Temple's bound with a proved gap for an 11-site piece of the triangular lattice in the Hubbard model

The sites, with one orbital each, lie on a triangular grid:

   1   2   3   4   5
 6       7       8   9
  10  11

The 14 nearest-neighbour bonds are 1–2–3–4–5, 8–9, 10–11, 1–6, 2–7, 3–7, 4–8, 5–8, 5–9, 6–10 and 7–11. The Hamiltonian is H = −t Σ hᵢⱼ + U Σ nᵢ↑nᵢ↓, where hᵢⱼ = Σσ (c†ᵢσ cⱼσ + h.c.) hops along a bond. Here t = 1 and U = 2, so energies are in units of t.

With seven electrons and total spin 1/2, this finite lattice model has 29,040 multiplets, with energies E₀ ≤ E₁ ≤ …. We bound E₀ from both sides, using only products of the Hamiltonian with vectors.

Bounds are rounded outwards: lower ones (including Temple's ρ) down, and upper ones (the mean energies) up. Differences and percentages come from the printed numbers.

Temple's inequality says that a state with mean energy m and variance σ² gives E₀ ≥ m − σ²/(ρ − m), provided that m < ρ ≤ E₁. It follows from ⟨(H − E₀)(H − ρ)⟩ ≥ 0. A Ritz value for E₁ is an upper bound, so it can't serve as ρ. But the repulsion is positive, so no level Eⱼ falls as U grows, and at U = 0 all are known. The one-electron levels are −2.7575, −2.3317, −1.4470, −1, −0.2878, 0.6034, 1 (twice), 1.2686, 1.9518 and 2. Listing their occupations from the lowest up, the free doublets begin:

level | occupations | energy
E₀ | 2221 | −14.0724
E₁ | 2212 | −13.6254
E₂ | 22201 | −13.3602
E₃–E₄ | 22111 | −12.9132
E₅ | 2122 | −12.7407
E₆ | 222001 | −12.4690
E₇ | 22021 | −12.4662
E₈ | 1222 | −12.3149
E₉ | 22102 | −12.2010
E₁₀–E₁₁ | 2220001, 22200001 | −12.0724
E₁₂–E₁₃ | 21211 | −12.0285
E₁₄–E₁₅ | 221101 | −12.0220
E₁₆ | 222000001 | −11.8038
E₁₇ | 22012 | −11.7540
E₁₈–E₂₁ | 2211001, 22110001 | −11.6254
E₂₂–E₂₃ | 12211 | −11.6027
E₂₄–E₂₅ | 21121 | −11.5815
E₂₆ | 220201 | −11.5750
E₂₇–E₂₈ | 221100001 | −11.3568
E₂₉ | 21202 | −11.3163
E₃₀–E₃₁ | 221011 | −11.3098
E₃₂–E₃₃ | 2202001, 22020001 | −11.1784

The free E₁ gives ρ = −13.626, but at U = 2 the best trial state has m = −12.303900, which is above it. So start from E₃₂ ≥ −11.179 and raise U in steps, with the start and the steps planned from the numerical low spectrum up to the final U. Eⱼ ≥ x means that at most j levels lie below x, so finding i of them in a window under x leaves at most j − i below the window, there and at all larger U. Residuals verify each value to 10⁻⁴ (4.6 s in all, without the planning).

U | known | eigenvalues found below that | conclusion
0.1 | E₃₂ ≥ −11.179 | −11.1893, −11.1921, −11.2006, −11.2413, −11.2510 | E₂₇ ≥ −11.252
0.25 | E₂₇ ≥ −11.252 | −11.2778, −11.3063, −11.3123, −11.3138, −11.3303, −11.3417, −11.3611, −11.3615, −11.3873, −11.4593, −11.5336 | E₁₆ ≥ −11.534
0.4 | E₁₆ ≥ −11.534 | −11.5691, −11.5918, −11.5988, −11.6128, −11.6205, −11.6516, −11.7339, −11.8337 | E₈ ≥ −11.834
0.55 | E₈ ≥ −11.834 | −11.8659, −11.8934 | E₆ ≥ −11.894
0.75 | E₆ ≥ −11.894 | −11.9310 | E₅ ≥ −11.932
0.95 | E₅ ≥ −11.932 | −11.9716, −12.0766 | E₃ ≥ −12.077
1.3 | E₃ ≥ −12.077 | −12.1088 | E₂ ≥ −12.109
1.6 | E₂ ≥ −12.109 | −12.1221 | E₁ ≥ −12.123

So ρ = −12.123 is valid at U = 2, whereas such a chain from E₁₈ or E₂₇ is estimated to end near −12.24 or −12.20. The trial states are Lanczos vectors grown from the free ground doublet, which has Σ⟨nᵢ↑nᵢ↓⟩ = 2×0.0735 + 2×0.1138 + 0.1132 + 0.0535 + 2×0.0935 + 2×0.1607 + 0.0393 = 1.0890, and so m ≈ −14.0724 + 2×1.0890. The tridiagonal matrix begins with −11.89, −5.18, −2.26, −1.13, 1.30 on its diagonal and 1.59, 2.61, 4.91, 5.09 beside it. Lehmann's bound is Temple's for the vector of the same Krylov space that makes it highest. Widths are shares of the 0.410 that m gains in all.

Lanczos steps | m ≥ E₀ | σ² | ρ − m | Temple | width | Lehmann | width
0 | −11.894 | 2.52 | −0.229 | no bound | – | no bound | –
1 | −12.251 | 0.328 | 0.128 | −14.82 | 627% | −14.60 | 573%
2 | −12.2869 | 0.0937 | 0.1639 | −12.86 | 140% | −12.73 | 108%
3 | −12.2978 | 0.0330 | 0.1748 | −12.49 | 47% | −12.43 | 32%
4 | −12.300 | 0.0140 | 0.177 | −12.380 | 20% | −12.350 | 12%
6 | −12.3032 | 0.00253 | 0.1802 | −12.318 | 3.6% | −12.3113 | 2.0%
8 | −12.30369 | 0.000786 | 0.18069 | −12.3081 | 1.1% | −12.3058 | 0.51%
10 | −12.303857 | 0.000225 | 0.180857 | −12.3052 | 0.33% | −12.30444 | 0.14%
12 | −12.30389 | 0.000049 | 0.18089 | −12.30417 | 0.068% | −12.30403 | 0.034%
15 | −12.303900 | 0.0000037 | 0.180900 | −12.303921 | 0.0051% | −12.303912 | 0.0029%

Taking E₀ ≈ −12.303900, after three steps the upper bound is off by 0.0061 and Temple's by 0.19. The inequality allows the admixed states to sit at ρ, 0.181 above E₀, while their typical excitation energy σ²/(m − E₀) is 0.0330/0.0061 ≈ 5.4. The numerical E₁ ≈ −11.831 in place of ρ would narrow Temple's last bracket by a factor of 2.61. Temple's last bound is −12.303921, and Lehmann's best gives −12.303912 ≤ E₀ ≤ −12.303900. This doublet is nondegenerate, with the next at least 0.180900 higher.